Closed-walk bounds for the Γ-matrix Kitaev model on a bond-depleted kagome lattice, K = (3, 1, 3)

Spins 3/2, each with five anticommuting Hermitian matrices Γ that square to 1, sit on an infinite kagome lattice with 1/6 of its bonds removed. Its 2D cell has nine sites (A1 to A3, B1 to B6), and B4(0,−1) is B4 shifted by (0,−1) cells. Each cell's 15 bonds form three symmetry classes:
class 1, K₁ = 3: A1–B1, A1–B3, A2–B2, A2–B4(0,−1), A3–B5(−1,1), A3–B6 (making three-site paths)
class 2, K₂ = 1: A1–A2(1,0), A1–A3(1,0), A2–A3 (making triangles)
class 3, K₃ = 3: B1–B2, B1–B5, B2–B5, B3–B4, B3–B6, B4–B6 (making triangles)
A site uses a different Γ for each of its bonds in H = Σ K ΓᵢΓⱼ. Bound the ground-state energy per site, e, without assuming a flux sector.

Bounds are rounded outwards (lower ones down, upper ones up), and any percentage after “over” down. Gaps come from the printed bounds.

Kitaev's mapping turns H into free Majorana fermions with conserved bond signs uᵢⱼ = −uⱼᵢ = ±1. For the best signs, e = −⟨|ε|⟩/2, averaged over the eigenvalues ε of Mᵢⱼ = iKuᵢⱼ. Row sums show |ε| ≤ 9. The moments μₙ = ⟨εⁿ⟩ count closed walks, and odd loops cancel against their reverses. Let w₁, w₂, w₃ be the mean product of iu around these loops, from −1 (π flux) to 1:
w₁: A1–B1–B2–A2–A3–B6–B4–B3, six octagons a cell
w₂: A1–B3–B4–A2(0,1)–B2(0,1)–B5(0,1)–A3(1,0)–A2(1,0), three octagons a cell
w₃: A1–B3–B6–B4–A2(0,1)–B2(0,1)–B1(0,1)–B5(0,1)–A3(1,0)–A2(1,0), three decagons a cell
With ΣK² = 20 at A1 and 27 at B1,
  μ₂ = 74/3
  μ₄ = 1022
  μ₆ = 48174
  μ₈ = 2397510 + 23328w₁ + 3888w₂
  μ₁₀ = 123089598 + 3557520w₁ + 636660w₂ + 43740w₃
  μ₁₂ = 6456753162 + 359752752w₁ + 68619312w₂ + 7820712w₃ + 3569184v
where −1 ≤ v ≤ 1 averages the 32 further loops a cell that 12 steps can trace.

Cauchy–Schwarz gives e ≥ −√μ₂/2 ≥ −2.4833. An even polynomial that touches t = |ε| from above at 3 and 7 uses more:
  53361 + 9223t² − 137t⁴ + t⁶ − 42000t = (t − 3)²(t − 7)²(121 + 20t + t²) ≥ 0.
Averaging gives 42000⟨|ε|⟩ ≤ 567065/3 for any flux. So e ≥ −113413/50400 > −2.2503.

For a trial sector, take u = 1 along each bond as listed, but −1 on A1–B3, A1(0,1)–B1(0,1) and A3(0,1)–B5(−1,2), repeated by (1,0) and (1,−2). Then w₁ = −1, w₂ = −1 and w₃ = 1, and this sector has μ₄ = 1022 and μ₆ = 48174. Hölder's inequality gives e ≤ −√(μ₂³/μ₄)/2 ≤ −1.9160, and polynomials under |ε| of degree 8, 12, 16 and 60 give −2.1131, −2.1600, −2.1750 and −2.2047. An uncertified band sum is −2.2048.

Any even polynomial above |ε| on [0, 9] bounds e from below once every loop is given its worst flux. A linear program picks one of each degree, and Sturm's theorem checks it. The last two columns describe the uncertified optimum, and like the gap they use the loop relations.
degree | loop types | e ≥ | with loop relations | relative gap to −2.2047 | touches at t | w₁, w₂, w₃
2 | 0 | −2.4833 | −2.4833 | 13% | 5.0 | –
4 | 0 | −2.3601 | −2.3601 | 7.0% | 4.2, 9.0 | –
6 | 0 | −2.2479 | −2.2479 | 2.0% | 2.7, 7.0 | –
8 | 2 | −2.2392 | −2.2392 | 1.6% | 2.5, 6.8, 9.0 | −1, −1
10 | 3 | −2.2225 | −2.2225 | 0.81% | 2.1, 5.0, 7.2 | −1, −1, 1
12 | 9 | −2.2209 | −2.2194 | 0.67% | 2.0, 4.7, 7.1, 9.0 | −1, −1, 1
14 | 27 | −2.2135 | −2.2112 | 0.29% | 1.6, 3.6, 6.2, 7.2 | −1, −1, 1
16 | 72 | −2.2135 | −2.2098 | 0.23% | 1.5, 3.5, 6.0, 7.2, 9.0 | −1, −1, 1
18 | 255 | −2.2133 | −2.2076 | 0.13% | 1.4, 3.3, 5.5, 6.8, 7.3 | −1, −1, 1
The 6532 loop relations at degree 18 are among the linear inequalities that follow when two loops' signs fix that of a third.

The best lower bound is the table's entry for degree 18 with loop relations, from a separate polynomial that isn't printed. So −2.2076 ≤ e ≤ −2.2047. At degree 18 with the loop relations, w₁ ≥ −0.73 would force e ≥ −2.2045, so over 86% of those octagons have π flux; and w₂ ≥ −0.39 would force e ≥ −2.2045, so over 69% of those octagons have π flux; and w₃ ≤ 0.37 would force e ≥ −2.2046, so over 68% of those decagons have zero flux.